Magnetization curves of an Ising model on the cubic lattice of linked octahedra, with J₁, J₂, J₃, J₄ and J₅

The infinite cubic lattice of linked octahedra consists of the integer points (x, y, z) with exactly two coordinates divisible by 3, with metric R² = x² + y² + z². Each site has a spin σ = ±1, and H = Σ J σᵢσⱼ, counting each pair once, with couplings labelled by symmetry class.

class | R² | example | pairs per site
1 | 1 | (1,0,0) to (2,0,0) | 1/2
2 | 2 | (1,0,0) to (0,1,0) | 2
3 | 4 | (−1,0,0) to (1,0,0) | 1/2
4 | 5 | (2,0,0) to (0,1,0) | 4
5 | 8 | (2,0,0) to (0,2,0) | 2

Bound the least energy per site E₀ at each magnetization M from 0 to 1, for (J₁, J₂, J₃, J₄, J₅) = (12, 4, 3, 1, 1) and (12, 1, 1, 1, −1).

With spatial averages M = ⟨σ⟩ and C = ⟨σᵢσⱼ⟩, the energy per site is E = (1/2)J₁C₁ + 2J₂C₂ + (1/2)J₃C₃ + 4J₄C₄ + 2J₅C₅. An inequality that holds in every state of a small cluster can be averaged over all the cluster's symmetry images. That makes it a linear constraint on these moments in any configuration, periodic or not. Below, a, b, c, … are the values on a cluster's sites, in order, and brackets give the classes of their pairs. Coexisting domains of two structures attain the chord between their points (M, E). Kanamori's method proves a chord to be E₀ by writing E minus the chord as a sum of nonnegative terms.

For (12, 4, 3, 1, 1), E = 6C₁ + 8C₂ + (3/2)C₃ + 4C₄ + 2C₅. A search of periodic cells suggests these structures, with moments (M, C₁, C₂, C₃, C₄, C₅):
I: σ = −1 only where x + y − z ≡ 1 mod 3 (6-site cell); (0, −1, 0, −1, 0, 0); E = −15/2
II: σ = −1 only where x − y ≡ 1 mod 3 (6-site cell); (1/3, −1/3, 0, −1/3, 0, 0); E = −5/2
III: σ = −1 only where y ≡ 2 mod 3 (6-site cell); (2/3, 1/3, 1/3, 1/3, 1/3, 1/3); E = 43/6
IV: σ = +1 everywhere; (1, 1, 1, 1, 1, 1); E = 43/2

On the pair a (1,0,0), b (2,0,0) [in class 1], L₁ = ⟨(1−a)(1−b)⟩ = 1 − 2M + C₁ ≥ 0.
On the 4-site cluster a (1,0,0), b (2,0,0), c (0,1,0), d (0,2,0) [ab, cd in class 1; ac in 2; ad, bc in 4; bd in 5], ⟨(a+b+c+d−1)²⟩ = 5 − 8M + 4C₁ + 2C₂ + 4C₄ + 2C₅ ≥ 1, as the sum is odd, so L₂ = 2 − 4M + 2C₁ + C₂ + 2C₄ + C₅ ≥ 0.
On the regular octahedron a (0,0,−1), b (0,−1,0), c (−1,0,0), d (1,0,0), e (0,1,0), f (0,0,1) [ab, ac, ad, ae, bc, bd, bf, ce, cf, de, df, ef in 2; af, be, cd in 3], ⟨(a+b+c+d+e+f−1)²⟩ = 7 − 12M + 24C₂ + 6C₃ ≥ 1, so L₃ = 1 − 2M + 4C₂ + C₃ ≥ 0.
Chord I–II is exact, as E − (15M − 15/2) = 2L₁ + 2L₂ + (3/2)L₃ ≥ 0.
On the sites of L₃, ⟨(a+b+c+d+e+f−3)²⟩ = 15 − 36M + 24C₂ + 6C₃ ≥ 1, so L₄ = 7 − 18M + 12C₂ + 3C₃ ≥ 0.
On a (1,0,0), b (2,0,0), c (0,1,0), d (0,2,0), e (0,0,1), f (0,0,2) [ab, cd, ef in 1; ac, ae, ce in 2; ad, af, bc, be, cf, de in 4; bd, bf, df in 5], ⟨(a+b+c+d+e+f−3)²⟩ = 15 − 36M + 6C₁ + 6C₂ + 12C₄ + 6C₅ ≥ 1, so L₅ = 7 − 18M + 3C₁ + 3C₂ + 6C₄ + 3C₅ ≥ 0.
Chord II–III is exact, as E − (29M − 73/6) = 4L₁ + (1/2)L₄ + (2/3)L₅ ≥ 0.
On (2,0,0), (0,2,0) [in class 5], L₆ = ⟨(1−a)(1−b)⟩ = 1 − 2M + C₅ ≥ 0.
On (2,0,0), (0,1,0) [in class 4], L₇ = ⟨(1−a)(1−b)⟩ = 1 − 2M + C₄ ≥ 0.
On (−1,0,0), (1,0,0) [in class 3], L₈ = ⟨(1−a)(1−b)⟩ = 1 − 2M + C₃ ≥ 0.
On (1,0,0), (0,1,0) [in class 2], L₉ = ⟨(1−a)(1−b)⟩ = 1 − 2M + C₂ ≥ 0.
Chord III–IV is exact, as E − (43M − 43/2) = 6L₁ + 2L₆ + 4L₇ + (3/2)L₈ + 8L₉ ≥ 0.

So in a field, with energy E − hM, M = 0 for 0 < h < 15, M = 1/3 for 15 < h < 29, M = 2/3 for 29 < h < 43 and M = 1 for h > 43. A linear program at fixed M also bounds E₀, starting from the range that the one-site moment leaves each term alone (Fréchet's inequalities). The table gives its bound at the M of I, II and III as larger clusters are admitted, and the worst gap there, relative to the 15/2 by which I beats a random arrangement with the same M, which has E = 0.

M | 0 | 1/3 | 2/3 | gap
each term alone (Fréchet) | −43/2 | −43/6 | 43/6 | 187%
plus L on ≤ 4 sites | −27/2 | −9/2 | 43/6 | 80%
plus L on ≤ 6 sites | −15/2 | −5/2 | 43/6 | 0

For (12, 1, 1, 1, −1), E = 6C₁ + 2C₂ + (1/2)C₃ + 4C₄ − 2C₅. The candidates are:
V: σ = −1 only where x + y + z ≡ 0 mod 2 (12-site cell); (0, −1, 1, 1, −1, 1); E = −19/2
VI: σ = −1 only where x + y − z ≡ 1, 5 mod 9 (18-site cell); (1/3, −1/3, 1/3, −1/3, −1/3, 1); E = −29/6
VII: σ = −1 only at (0,0,−1), (3,1,0), (1,3,0), (0,0,1), (2,0,3), (0,2,3), with periods (3,3,3), (3,−3,3), (−3,3,3) (24-site cell); (1/2, 0, 0, 1, 0, 1); E = −3/2
VIII: σ = −1 only at (1,−3,0), (0,4,0), (0,0,1), (2,0,3), (0,2,3), (0,0,5), with periods (−3,3,3), (6,3,0), (3,0,6) (42-site cell); (5/7, 3/7, 3/7, 3/7, 3/7, 1); E = 47/14
IV: M = 1, E = 21/2

On (−1,0,0), (1,0,0), (0,1,0) [ac, bc in 2; ab in 3], (a+b−c)² ≥ 1 gives L₁₀ = 1 − 2C₂ + C₃ ≥ 0.
On (1,0,0), (2,0,0), (0,2,0) [ab in 1; ac in 4; bc in 5], (a+b−c)² ≥ 1 gives L₁₁ = 1 + C₁ − C₄ − C₅ ≥ 0.
On (2,0,0), (0,1,0), (2,3,0) [ab in 4; bc in 5; ac in a further class 6, with R² = 9], (a+b−c)² ≥ 1 gives 1 + C₄ − C₅ − C₆ ≥ 0. On a (1,0,0), b (2,0,0), c (0,1,0), d (3,1,0) [ab in 1; ac, bd in 2; ad, bc in 4; cd in 6], ⟨(a+b+c+d−1)²⟩ = 5 − 8M + 2C₁ + 4C₂ + 4C₄ + 2C₆ ≥ 1, so 2 − 4M + C₁ + 2C₂ + 2C₄ + C₆ ≥ 0. Adding these two cancels C₆ and leaves L₁₂ = 3 − 4M + C₁ + 2C₂ + 3C₄ − C₅ ≥ 0.
Chord V–VI is exact, as E − (14M − 19/2) = 4L₁ + (1/2)L₁₀ + (1/2)L₁₁ + (3/2)L₁₂ ≥ 0.
On a (0,0,−1), b (0,−1,0), c (−1,0,0), d (1,0,0), e (2,0,0), f (0,1,0), g (0,2,0), k (0,0,1), add these lines, whose means follow the arrows:
  −3(a + b + c + d + e + f + g + k) → −24M
  de + fg → 2C₁
  ab + ac + ad + af + bc + bd + bk + cf + ck + df + dk + fk → 12C₂
  ak + bf + cd → 3C₃
  2(be + cg) + ae + ag + dg + ef + ek + gk → 10C₄
  −eg → −C₅
Over 2⁸ states the least sum is −10, so L₁₃ = 10 − 24M + 2C₁ + 12C₂ + 3C₃ + 10C₄ − C₅ ≥ 0.
Chord VI–VII is exact, as E − (20M − 23/2) = (17/3)L₁ + (7/3)L₇ + (1/6)L₁₃ + (11/6)(1 − C₅) ≥ 0.
On the sites of L₁₃, add:
  −4(e + g) − 8(a + b + c + d + f + k) → −56M
  2(de + fg) → 4C₁
  2(ab + ac + ad + af + bc + bd + bk + cf + ck + df + dk + fk) → 24C₂
  2(ak + bf + cd) → 6C₃
  2(be + cg) + ae + ag + ek + gk → 8C₄
  −2eg → −2C₅
Over 2⁸ states the least sum is −24, so L₁₄ = 12 − 28M + 2C₁ + 12C₂ + 3C₃ + 4C₄ − C₅ ≥ 0.
Chord VII–VIII is exact, as E − ((68/3)M − 77/6) = (17/3)L₁ + (10/3)L₇ + (1/6)L₁₄ + (11/6)(1 − C₅) ≥ 0.
Chord VIII–IV is exact, as E − (25M − 29/2) = 6L₁ + 4L₇ + (1/2)L₈ + 2L₉ + 2(1 − C₅) ≥ 0.
So M = 0 for 0 < h < 14, M = 1/3 for 14 < h < 20, M = 1/2 for 20 < h < 68/3, M = 5/7 for 68/3 < h < 25 and M = 1 for h > 25. At M = 0 the linear program's bound, with Fréchet's inequalities always kept, drops from −19/2 to −21/2 without L₁₀, −59/6 without L₁₁ and −99/10 without L₁₂. No other single L matters there.

The searches whose results were kept took 0.4 s, with candidate clusters and inequalities already listed.